Two qubits with antisymmetric exchange, and two modes with transverse coupling

With Pauli matrices X, Y, Z and untruncated oscillators a and b, in units of a's quantum,
H = Z₁ + Z₂ + 0.25(X₁Z₂ − Z₁X₂) + a†a + b†b + 0.3(X₁ + X₂)(a + a†) + (0.4X₁ + 0.2X₂)(b + b†).
Bound the ground energy E from below, by sums of squares and by constraints on the ground state's moments.

Bounds are rounded outwards (lower ones down, upper ones up). Gaps and percentages come from the printed numbers, unless stated otherwise.

H is real. A Ritz state with up to 8 quanta gives E ≤ −2.20823407, which is S ≈ 0.147 below the uncoupled level at −2.0616. Dropping the squares A†A with A = 0.3(X₁ + X₂) + a and A†A with A = 0.4X₁ + 0.2X₂ + b leaves −0.38 + Z₁ + Z₂ − 0.34X₁X₂ + 0.25(X₁Z₂ − Z₁X₂), so E ≥ −2.4695, a gap of 1.8 S.

Any other squares A†A may be dropped too, if what remains acts on the qubits alone. Letting A combine a, a†, b, b† and qubit operators of the same symmetry gives −2.2138, closing 98% of that gap. Further terms in A, the best pair first, with the runners-up in brackets:
Z₁b and Z₁b†: −2.2103, 99% closed (in their place, the pair with Z₁Z₂b would reach about −2.2108 and that with Y₁Y₂b −2.2115).
Z₁Z₂a and Z₁Z₂a†: −2.20899, 99.7% closed (in their place, the pair with X₁X₂a would reach about −2.20921 and that with Z₁a −2.20925).

Pruned and rounded, such a certificate is H = R + Σ Qᵢⱼvᵢ†vⱼ, with Q positive semidefinite and given by its lower triangle:
v = (X₁, iY₁, X₂, iY₂, a, a†, b, b†),
Q = [0.338; −0.254, 0.238; 0.276, −0.242, 0.261; −0.267, 0.248, −0.254, 0.262; 0.209, −0.099, 0.204, −0.104, 0.953; 0.091, −0.099, 0.096, −0.104, 0, 0.047; 0.311, −0.097, 0.107, −0.101, −0.044, 0, 0.956; 0.089, −0.097, 0.093, −0.101, 0, 0.044, 0, 0.044].
Expanding reproduces H's terms with oscillators, for example:
X₁a: 0.209 + 0.091 = 0.3
X₂a: 0.204 + 0.096 = 0.3
X₁b: 0.311 + 0.089 = 0.4
X₂b: 0.107 + 0.093 = 0.2
a†a: 0.953 + 0.047 = 1
b†b: 0.956 + 0.044 = 1
iY₁a: 0.099 − 0.099 = 0
iY₂a: 0.104 − 0.104 = 0
iY₁b: 0.097 − 0.097 = 0
iY₂b: 0.101 − 0.101 = 0
What remains is R = −1.19 + 0.492(Z₁ + Z₂) − 0.552X₁X₂ + 0.25(X₁Z₂ − Z₁X₂) − 0.496Y₁Y₂, whose lowest eigenvalue gives E ≥ −2.241. This short version closes 87% of the first gap.

Allowing every A that is linear in the oscillators is the same as minimizing ⟨H⟩ over moments of degree 2 with all ⟨A†A⟩ ≥ 0, and gives −2.2082413. An eigenstate also has ⟨[H, O]⟩ = 0, which that optimum violates. Of the most violated cases, these four gain most, with shares from unrounded bounds:
[H, Z₁X₂a] = −0.3Z₁ − 0.3iY₁X₂ − Z₁X₂a + 2iZ₁Y₂a − 0.6i(Y₁X₂a² + Y₁X₂a†a) − 0.8i(Y₁X₂ab + Y₁X₂b†a) has the mean 3.4e-4. Imposed alone, it closes under 1% of what is left.
[H, X₁Z₂a] = −0.3Z₂ − 0.3iX₁Y₂ − X₁Z₂a + 2iY₁Z₂a − 0.6i(X₁Y₂a² + X₁Y₂a†a) − 0.4i(X₁Y₂ab + X₁Y₂b†a) has the mean −2.8e-4. Imposed alone, it closes under 1% of what is left.
[H, X₁X₂a²] = −0.6(X₁a + X₂a) − 0.5i(Y₁a² − Y₂a²) − 2X₁X₂a² + 2i(X₁Y₂a² + Y₁X₂a²) has the mean 5.4e-4. Imposed alone, it closes under 1% of what is left.
[H, iY₁a] = −0.3Z₁ − 0.3iY₁X₂ + 2X₁a − iY₁a − 0.5(X₁X₂a + Z₁Z₂a) − 0.6(Z₁a² + Z₁a†a) − 0.8(Z₁ab + Z₁b†a) has the mean −3.2e-4. Imposed alone, it closes under 1% of what is left.
A ground state has ⟨O†[H, O]⟩ ≥ 0 as well, since O cannot lower its energy. The cases that limit the fourth moments are
O = a²: ⟨0.6(X₁a†²a + X₂a†²a) + 2a†²a²⟩ ≤ 0.
O = ab: ⟨0.4X₁a†b†a + 0.2X₂a†b†a + 0.3(X₁a†b†b + X₂a†b†b) + 2a†b†ab⟩ ≤ 0.
O = b²: ⟨0.8X₁b†²b + 0.4X₂b†²b + 2b†²b²⟩ ≤ 0.

In the table O runs over the products whose commutator fits the degree, and ⟨Oᵢ†[H, Oⱼ]⟩ is a positive matrix.
constraints | moments | lower bound | gap/S | time
degree 2: squares | 125 | −2.2082413 | 4.9e-5 | 20 ms
and [H, O] | 125 | −2.2082359 | 1.2e-5 | 20 ms
and O†[H, O] | 125 | −2.2082356 | 1.0e-5 | 70 ms
degree 4: squares alone | 571 | −2.2082413 | 4.9e-5 | 0.3 s
and O†[H, O] for O = a², ab, b² | 571 | −2.20823430 | 1.6e-6 | 0.4 s
and [H, O] | 571 | −2.20823419 | 8.2e-7 | 0.7 s
and O†[H, O] | 571 | −2.20823411* | 2.7e-7 | 2 s
*Proved, but the solver was too inaccurate to tell whether these constraints give more.
Squares of degree 4 alone gain nothing, as their quartic terms cannot cancel. The solver's residuals are bounded with the ground state's ‖aᵏψ‖ ≤ 0.6ᵏ and ‖bᵏψ‖ ≤ 0.6ᵏ, which follow from taking those powers for O. Maximizing ⟨H⟩ under the last row's constraints gives E ≤ −2.2082340 with no trial state.

With ⟨H⟩ held below the Ritz bound, the sixth row encloses these moments of the equal mixture of ground states:
moment | first row's optimum (uncertified) | proved
⟨Z₁⟩ | −0.894 | [−0.8939, −0.8938]
⟨Z₂⟩ | −0.934 | [−0.9337, −0.9336]
⟨X₁Z₂⟩ | −0.260 | [−0.2597, −0.2596]
⟨Z₁X₂⟩ | 0.208 | [0.2075, 0.2076]
⟨X₁a⟩ | −0.143 | [−0.1426, −0.1425]
⟨X₂a⟩ | −0.132 | [−0.1324, −0.1323]
⟨X₁b⟩ | −0.177 | [−0.1772, −0.1771]
⟨X₂b⟩ | −0.101 | [−0.1012, −0.1011]
⟨a²⟩ | 0.083 | [0.0824, 0.0825]